The C1–C4 spin correlation in benzonitrile from density matrices under an energy cap

Benzonitrile, C₇H₅N, is the planar ring C(CN)–CH–CH–CH–CH–CH, numbered 1 to 6 in that order, with C7–N8 on C1. The ring atoms lie on a circle in the yz plane, with z pointing from its centre to C1 and numbers increasing from +z towards +y, and outside bonds are radial. Its bonds, and their symmetric copies, are C1–C2 = 1.41, C2–C3 = 1.40, C3–C4 = 1.40, C1–C7 = 1.44, C7–N8 = 1.16 and C–H = 1.09 Å. Ĥ is the Coulomb Hamiltonian of 8 π electrons (46 more are frozen) in 8 orbitals: π₁² π₂² π₃² π₄² of Hartree–Fock (RHF) in cc-pVDZ, and the 4 virtual π combinations closest to the STO-3G space. Its rounded integrals define a finite-basis problem, not the continuum one. Energies are in mEh, with totals counted from E(RHF) = −322.461 Eh. The Fock levels are π₁ −548 (24% on C1), π₂ −478 (34% on N8), π₃ −362, π₄ −355 (29% on C1), π₅ 165 (26% on C4), π₆ 212, π₇ 349 (31% on C7) and π₈ 465 (23% on C1). Percentages are uncertified weights of orbitals on atoms and, below, of vectors in excitations i → a of the RHF determinant (only the largest are listed).

ψ is the lowest of 924 ¹A₁ states (in C₂v), and A is the C1–C4 spin correlation, the scalar product of the π spins on the two atoms. Operators are projected on these states. Atomic orbitals are the valence STO-3G functions, projected on the active orbitals and Löwdin-orthogonalized. Enclose ⟨A⟩ in ψ by semidefinite programs over the 616 elements of the one- and two-electron density matrices, given the electron number N, the spin S and an upper bound U on the energy. Bounds are rounded outwards. Widths are taken from the printed bounds; other table entries, intermediate steps and diagnostics use unrounded values.

On the ¹A₁ states, verified factorizations give A₋ = −0.75 ≤ A ≤ A₊ = 0.25. Every state has ⟨O†O⟩ ≥ 0 for O ~ aa (D), a†a† (Q) and a†a (G), and ⟨O†O + OO†⟩ ≥ 0 for aaa (T1). For O ~ a†a that keep its spin and spatial symmetry, the eigenstate ψ also obeys 16 Brillouin equations ⟨[Ĥ, O]⟩ = 0 (B) and, being the lowest, stability, ⟨[O†, [Ĥ, O]]⟩ ≥ 0 (St). So ⟨A⟩ lies between the extremes of A over all density matrices that pass these tests and have ⟨Ĥ⟩ ≤ U; no gap is needed. With U = −92.98, from full CI, verified dual solutions give these intervals, whose widths are in units of 0.0451, the distance from RHF's −0.0378 to the uncertified true −0.0829:
conditions | largest block | seconds | energy ≥ | ⟨A⟩ | width
D and occupations ≤ 2 | 24 | 0.94 | −1900 | [−3.76, 2.26] | 130
DQ | 24 | 0.96 | −605 | [−1.88, 1.13] | 67
DQG | 40 | 2.7 | −108 | [−0.21, 0.06] | 6.0
DQG + B | 40 | 3.4 | −108 | [−0.21, 0.05] | 5.8
DQG + T1 | 94 | 11 | −96.3 | [−0.14, −0.02] | 2.7
DQG + T1 + B | 94 | 8.9 | −96.3 | [−0.14, −0.02] | 2.7

B removes 3.7% of the DQG width. It cannot raise the energy bound, since the relaxed set is closed under orbital rotations. T1 takes the distance from that bound to U from 15.02 to 3.32, for which a square-root law predicts a width of 0.27×√(3.32/15.02) ≈ 0.13; it is 0.12. Keeping occupations between 0 and 2, DQG + B gives [−0.23, 0.07] without D, [−0.22, 0.06] without Q and [−1.88, 1.13] without G.

On states of this N and S, with the squares O†O sorted by O's spin, the DQG certificates read, with rounded multipliers, A + 0.21 ⪰ 0.00562(U − Ĥ) + squares, whose mean in ψ includes 33% from singlet G, 28% from triplet G and 19% from singlet D; and 0.06 − A ⪰ 0.00286(U − Ĥ) + squares, whose mean in ψ includes 43% from singlet G, 27% from triplet G and 13% from singlet D. DQG's extreme one-electron density matrices (uncertified) differ most in:
element | at the minimum | in ψ | at the maximum
π₁–π₅ | 0.069 | 0.007 | −0.078
π₄–π₈ | 0.064 | 0.003 | −0.080
π₁–π₇ | 0.040 | 0.0004 | −0.035
π₂–π₅ | 0.053 | 0.002 | −0.017
The minimum has |⟨[Ĥ, O]⟩| = 48 for the rotation of π₄ into π₈, and a violated doublet T1 condition, led by a(π₃) a(π₃) a(π₆). The maximum has |⟨[Ĥ, O]⟩| = 50 for the rotation of π₄ into π₈, and a violated doublet T1 condition, led by a(π₃) a(π₃) a(π₆).

Looser caps give these intervals, beside the extremes over genuine states under the same cap:
cap U | all ¹A₁ states (uncertified) | DQG | DQG + B | DQG + B + St
none | – | [A₋, A₊] | [A₋, A₊] | [A₋, A₊]
0 (RHF) | [−0.44, 0.12] | [−0.48, 0.16] | [−0.44, 0.16] | [−0.44, 0.16]
−85.3 (CISD) | [−0.17, −0.01] | [−0.25, 0.08] | [−0.24, 0.07] | [−0.24, 0.07]
−92.98 (full CI) | [−0.0853, −0.0805] | [−0.21, 0.06] | [−0.21, 0.05] | [−0.21, 0.05]

Every interval contains the RHF value, −0.038, so the direction of the correlation shift is not decided. ⟨A⟩ is negative, as DQG + T1 is the first to prove.